Ground-state positivity for an Ising–XXZ model on a graph of six sites and seven bonds

Each site has a spin ½ with Pauli matrices X, Y, Z, and a string is a product of these. Without a trial state, bound ⟨O⟩ from below in every ground state, for
  H = Z₁Z₂ + 3Z₁Z₃ + Z₂Z₃ + 3Z₂Z₄ + Z₃Z₅ + 2Z₄Z₅ + 2Z₄Z₆ + X₁X₂ + Y₁Y₂ + 3X₄X₅ + 3Y₄Y₅
    O = −X₄X₅

Lower bounds are rounded down. Percentages come from the rounded numbers as printed.

No operator A can lower a ground state's energy E₀, so ⟨A†[H, A]⟩ = ⟨A†(H − E₀)A⟩ ≥ 0. Write Re for the Hermitian part. Squares have nonnegative means in any state. A commutator with H has mean 0 in any eigenstate. Take
  A₁ = 5Y₄ − 7iZ₄X₅ + 3iX₄Z₅ − 6Y₅
    [H, A₁] = −30iZ₂X₄ − 18Z₂Y₄Z₅ + 14Z₃Z₄Y₅ + 12iZ₃X₅ − 56iX₄Z₅ + 46Y₅ − 54Y₄ + 54iZ₄X₅ − 20iX₄Z₆ − 12Y₄Z₅Z₆
    Re(A₁†[H, A₁]) = −1092 − 204Z₂Z₄ − 180Z₂Z₅ − 170Z₃Z₅ − 168Z₃Z₄ − 1088Z₄Z₅ + 1108Y₄Y₅ − 1122X₄X₅ − 136Z₄Z₆ − 120Z₅Z₆
  A₂ = 11Z₄Z₆ + 4iY₄X₅Z₆ − 4iX₄Y₅Z₆
    [H, A₂] = 24Z₂X₄X₅Z₆ + 24Z₂Y₄Y₅Z₆ − 8Z₃Y₄Y₅Z₆ − 8Z₃X₄X₅Z₆ + 48Z₅Z₆ + 66iX₄Y₅Z₆ − 66iY₄X₅Z₆ + 16X₄X₅ + 16Y₄Y₅ − 48Z₄Z₆
    Re(A₂†[H, A₂]) = −1056 − 192Z₂Z₄ − 64Z₃Z₅ + 1056Z₄Z₅ − 1110Y₄Y₅ − 1110X₄X₅ − 128Z₄Z₆ + 192Z₂Z₅ + 64Z₃Z₄ + 128Z₅Z₆
  A₃ = 9 + 11X₄X₅ + 3Z₃Z₅ − 3iZ₂Y₄X₅ − 2iY₄X₅Z₆
    A₃†A₃ = 224 + 198X₄X₅ + 54Z₃Z₅ + 66Z₂Z₄ + 44Z₄Z₆ + 18Z₂Z₃Y₄Y₅ + 12Z₃Y₄Y₅Z₆ + 12Z₂Z₆
  i[H, Z₃X₄Y₅]/2 = −3Z₂Z₃Y₄Y₅ + X₄X₅ − 2Z₃Y₄Y₅Z₆ − 3Z₃Z₅ + 3Z₃Z₄, whose mean is 0
Let W = Re(A₁†[H, A₁]) + Re(A₂†[H, A₂]) + 6A₃†A₃ + 36(i[H, Z₃X₄Y₅]/2), and compare it with O term by term:
operator | coefficient in W | in 1008·O
X₄X₅ | −1122 − 1110 + 6·198 + 36 = −1008 | −1008
Z₂Z₄ | −204 − 192 + 6·66 = 0 | 0
Z₂Z₅ | −180 + 192 = 12 | 0
Z₃Z₅ | −170 − 64 + 6·54 + 36·(−3) = −18 | 0
Z₃Z₄ | −168 + 64 + 36·3 = 4 | 0
Z₄Z₅ | −1088 + 1056 = −32 | 0
Y₄Y₅ | 1108 − 1110 = −2 | 0
Z₄Z₆ | −136 − 128 + 6·44 = 0 | 0
Z₅Z₆ | −120 + 128 = 8 | 0
Z₂Z₃Y₄Y₅ | 6·18 + 36·(−3) = 0 | 0
Z₃Y₄Y₅Z₆ | 6·12 + 36·(−2) = 0 | 0
Z₂Z₆ | 6·12 = 72 | 0
1 | −1092 − 1056 + 6·224 = −804 | 0
So 1008·O = W + 804 − 12Z₂Z₅ + 18Z₃Z₅ − 4Z₃Z₄ + 32Z₄Z₅ + 2Y₄Y₅ − 8Z₅Z₆ − 72Z₂Z₆. As ⟨W⟩ ≥ 0 and no string's mean exceeds 1 in size, ⟨O⟩ ≥ (804 − 12 − 18 − 4 − 32 − 2 − 8 − 72)/1008 = 41/63 ≥ 0.6507.

Numerically (uncertified) the least mean is 0.707, of which the bound proves 92%.